Cutting a 12-site piece of the triangular lattice into fragments: lower bounds in the Hubbard model

The sites, with one orbital each, lie on a triangular grid:

   1   2       3
 4   5   6   7   8
   9      10
    11  12

The 18 nearest-neighbour bonds are 1–2, 4–5–6–7–8, 11–12, 1–4, 1–5, 2–5, 2–6, 3–7, 3–8, 4–9, 5–9, 6–10, 7–10, 9–11 and 10–12. The Hamiltonian is H = −t Σ hᵢⱼ + U Σ nᵢ↑nᵢ↓, where hᵢⱼ = Σσ (c†ᵢσ cⱼσ + h.c.) hops along a bond. Here t = 1 and U = 4, so energies are in units of t.

We bound E₀, the lowest energy of this finite lattice model with 14 electrons, using interacting pieces of at most six sites.

Bounds are rounded outwards (lower ones down, upper ones up, after a tiny safety margin that can shift even round values), unless marked “about”. Gaps and percentages come from the printed numbers.

From above, the best determinant found, with Sᶻ = 1, gives −0.854 and a Lanczos vector of spin 1 over 627,264 determinants gives E₀ ≤ −2.272, with a hopping energy of −13.6. For a lower bound, put xᵢ = nᵢ − 1 and qᵢ = xᵢ²/2. Since Σxᵢ = 2, the on-site terms equal 4Σqᵢ + 4, and any multiple μ(Σxᵢ − 2) can be subtracted. If H is cut into pieces, E₀ is at least the sum of their lowest eigenvalues, each taken over all electron numbers N and spins S (Anderson's bound).

Start with the bonds. Each term is shared equally among those of the 18 pieces that contain it. Here μ = 3, which leaves a constant of 10. Like pieces share a row.

piece | how many | N, S | energy ≥
−h₁₂ + (4/3)(q₁ + q₂) − (x₁ + x₂) | 3 | 2, 0 | −1.4416
−h₁₅ + (4/3)q₁ + 0.8q₅ − x₁ − 0.6x₅ | 4 | 2, 0 | −1.5594
−h₂₆ + (4/3)q₂ + q₆ − x₂ − (3/4)x₆ | 3 | 2, 0 | −1.5085
−h₃₇ + 2q₃ + q₇ − (3/2)x₃ − (3/4)x₇ | 2 | 2, 0 | −1.4498
−h₃₈ + 2(q₃ + q₈) − (3/2)(x₃ + x₈) | 2 | 3, 1/2 | −1.5001
−h₅₆ + 0.8q₅ + q₆ − 0.6x₅ − 0.75x₆ | 1 | 2, 0 | −1.6036
−h₆₇ + q₆ + q₇ − (3/4)(x₆ + x₇) | 1 | 2, 0 | −1.5616
−h₉,₁₁ + (4/3)q₉ + 2q₁₁ − x₉ − (3/2)x₁₁ | 2 | 3, 1/2 | −1.4202

So E₀ ≥ 10 − 3×1.4416 − 4×1.5594 − 3×1.5085 − 2×1.4498 − 2×1.5001 − 1.6036 − 1.5616 − 2×1.4202 = −16.9933. The pieces' ground states disagree: ⟨q₃⟩ is 0.179 in {3, 7} but 0.250 in {3, 8} (the symmetry-averaged trial state has 0.128). Moving a little of a term to the piece where it contributes the higher energy raises the sum.

The next table tunes the shares, then adds a free-electron piece that spans the whole graph (its minimum is −Σ|one-electron levels|), and then lets overlapping pieces trade terms Sᵢ·Sⱼ, xᵢxⱼ and longer hops that cancel in the sum. Each entry has its own tuned μ. A piece that lies inside a larger one is dropped.

pieces | how many | sites in each | equal | tuned | free piece | trades | gap/hopping energy | seconds
bonds | 18 | 2 | −17.00 | −16.53 | −6.75 | −6.75 | 33% | 1.2
stars (a site and its neighbours) | 7 | 3–6 | −4.52 | −3.59 | −3.58 | −3.26 | 7.3% | 6.2
connected triples | 29 | 3 | −9.92 | −5.27 | −4.78 | −4.59 | 17% | 6.8
connected sets of four | 47 | 4 | −8.70 | −4.04 | −4.02 | −3.61 | 9.8% | 50

For the stars, the three steps remove 41%, 0.4% and 14% of the equal shares' gap. Without the free piece, the tuned bonds do worse than simply dropping U, which gives about −15.82.

Here is a whole certificate on the stars, with the shares from the column “tuned” rounded. Here μ = 1.4, which leaves a constant of 6.8. A piece's slack is its mean in the trial state less its bound.

piece | copies | N, S | energy ≥ | slack
−(h₁₂ + h₁₄ + h₁₅ + h₂₅ + h₄₅) − 0.95h₂₆ − 0.9h₄₉ − 0.85(h₅₆ + h₅₉) + 4(q₁ + q₂) + 3.95q₄ + 3.8q₅ + 1.6q₆ + 1.3q₉ − 1.4(x₁ + x₂ + x₄ + x₅) − 0.55(x₆ + x₉) | 1 | 7, 1/2 | −4.328 | 0.321
−0.05h₂₆ − 0.15h₅₆ − 0.3(h₆₇ + h₆,₁₀) − 0.25h₇,₁₀ + 0.1q₅ + 1.2q₆ + 0.35q₇ + 0.45q₁₀ − 0.4x₆ − 0.15x₇ − 0.25x₁₀ | 1 | 5, 1/2 | −0.698 | 0.174
−(h₃₇ + h₃₈ + h₇₈) − 0.45h₆₇ − 0.3h₆,₁₀ − 0.4h₇,₁₀ + 4(q₃ + q₈) + 0.6q₆ + 3.2q₇ + 0.45q₁₀ − 1.4(x₃ + x₈) − 0.2x₆ − 1.1x₇ − 0.25x₁₀ | 1 | 5, 1/2 | −2.213 | 0.168
−0.1h₄₉ − 0.15h₅₉ − 0.25h₉,₁₁ + 0.05q₄ + 0.1q₅ + 1.05q₉ + 0.45q₁₁ − 0.35x₉ − 0.15x₁₁ | 1 | 4, 1 | −0.364 | 0.091
−0.25h₆₇ − 0.4h₆,₁₀ − 0.35h₇,₁₀ − 0.2h₁₀,₁₂ + 0.6q₆ + 0.45q₇ + 1.45q₁₀ + 0.2q₁₂ − 0.25x₆ − 0.15x₇ − 0.45x₁₀ | 1 | 4, 0 | −0.768 | 0.148
−0.75h₉,₁₁ − 0.45h₁₁,₁₂ + 1.65q₉ + 2.7q₁₁ + 0.8q₁₂ − 0.5x₉ − 1.1x₁₁ − 0.15x₁₂ | 1 | 4, 0 | −0.970 | 0.219
−0.8h₁₀,₁₂ − 0.55h₁₁,₁₂ + 1.65q₁₀ + 0.85q₁₁ + 3q₁₂ − 0.45x₁₀ − 0.15x₁₁ − 1.25x₁₂ | 1 | 4, 0 | −1.109 | 0.257

So E₀ ≥ 6.8 − 4.328 − 0.698 − 2.213 − 0.364 − 0.768 − 0.970 − 1.109 = −3.650. The slacks add up to 1.378, which is this certificate's gap, and 23% of that lies in the piece on {1, 2, 4, 5, 6, 9}. The best entry in the table of all the cuts gives −3.26 ≤ E₀ ≤ −2.272.